Two bosons and an impurity in a one-dimensional trap

Two identical bosons A of mass 2 and an atom B of mass 1 move on a continuous line, each in a harmonic trap with ħ = ω = 1. Pairs repel by gδ(x − x′), with g(AA) = 2 and g(AB) = 1. E is the third level of odd parity of the internal motion, without the centre of mass's ½.

Bounds are rounded outwards (lower ones down, upper ones up). Gaps come from the printed numbers.

In mass-scaled coordinates this is a plane oscillator, where a pair of reduced mass μ makes a δ line of strength γ = g√μ: 2√1 = 2.0000 for AA and 1√(2/3) = 0.81650 for AB. Each ordering fills a wedge of angle φ, with cos²φ = 1 × (2/3)/2² = 1/6 (65.905°) for AAB and cos²φ = (2/3) × (2/3)/1² = 4/9 (48.190°) for ABA. Free levels are 2, 4, 4, 6, 6, 6, 8, 8, …, and hard cores on all three pairs give 1 + 360°/65.905° in AAB, so 4 ≤ E ≤ 6.463.

In the free states with (3, 0) and (1, 2) quanta along and across AA, √π V = 2.0000 × [[1, 0], [0, 1/2]] + 2 × 0.81650 × [[0.1782, −0.1403], [−0.1403, 77/144]] ≈ [[2.291, −0.229], [−0.229, 1.873]], with eigenvalues 1.772 and 2.392, so first order estimates 4 + 2.392/√π = 5.350.

Weinstein weakens each line by letting it act on only n Hermite modes. With G their free resolvent, each negative eigenvalue of 1/γ + G(ε) is a level lifted above ε. Take ε = 4.51 and the mode x exp(−x²/2), which leaves 3.01 for the motion across. On one line G = Γ(−1.255)/2Γ(−0.755) = −0.3924. Between lines whose directions differ by θ, √π G = Σⱼ C(2j, j) 4⁻ʲ cos²ʲ⁻¹θ (cos²θ − 2j sin²θ)/(2j + 2 − ε):
AA and AB, θ = 65.905°: √(1/6) × [−1/2.51 + (3/4)/0.51 − (19/96)/1.49 − (145/3456)/3.49 − 0.00823/5.49 + …], so the whole series gives G = 0.2132
AB and the other AB, θ = 180° − 48.190°: −√(4/9) × [−1/2.51 + (1/3)/0.51 − (8/27)/1.49 − (130/729)/3.49 − (70/729)/5.49 + …], so G = 0.0087.
On AA and the normalized sum of the AB modes (whose coupling to AA gains √2), 1/γ + G = [[0.5000 − 0.3924, 0.3015], [0.3015, 1.2247 − 0.3924 + 0.0087]], with eigenvalues −0.00043 and 0.949. Of three free levels under 4.51, two can stay, so E ≥ 4.51. At 4.56, [[0.168, 0.260], [0.260, 0.923]] lifts zero of three, too few.

Rayleigh–Ritz with polynomials in each wedge's polar coordinates gives upper bounds. Gaps are relative to the shift from 4, about 0.916.
n | trial functions | lower | upper | gap | time
1 | hard cores | 4.51 | 6.47 | 214% | 60 ms
2 | 12 | 4.91 | 5.39 | 52% | 70 ms
4 | 40 | 4.915479 | 4.915539 | 0.0066% | 80 ms
8 | 84 | 4.91550058 | 4.91550133 | 8.2×10⁻⁵% | 0.12 s
So 4.91550058 ≤ E ≤ 4.91550133. Eight modes give 4.404 without AA (whose trial ⟨V⟩ is 0.312) and 4.583 without AB (whose trial ⟨V⟩ is 0.322).

The same methods enclose the other low levels of this symmetry.
level | free | bounds (lower at n = 8) | all cores hard
lowest | 2 | [2.766964, 2.766983] | 1 + 180°/65.905° ≈ 3.731 in AAB
second | 4 | [4.684830, 4.684885] | 3 + 180°/65.905° ≈ 5.731 in AAB
fourth | 6 | [6.61586, 6.61598] | 5 + 180°/65.905° ≈ 7.731 in AAB
fifth | 6 | [6.710546, 6.710561] | 3 + 360°/65.905° ≈ 8.462 in AAB
sixth | 6 | [6.860800, 6.860804] | 1 + 360°/48.190° ≈ 8.470 in ABA

Scaling all couplings:
g(AA), g(AB) | lower at n = 16 | upper
0.2, 0.1 | 4.1283629 | 4.1283630
1, 0.5 | 4.5416760 | 4.5416762
4, 2 | 5.3935586 | 5.3935587
20, 10 | 6.2100090 | 6.2100092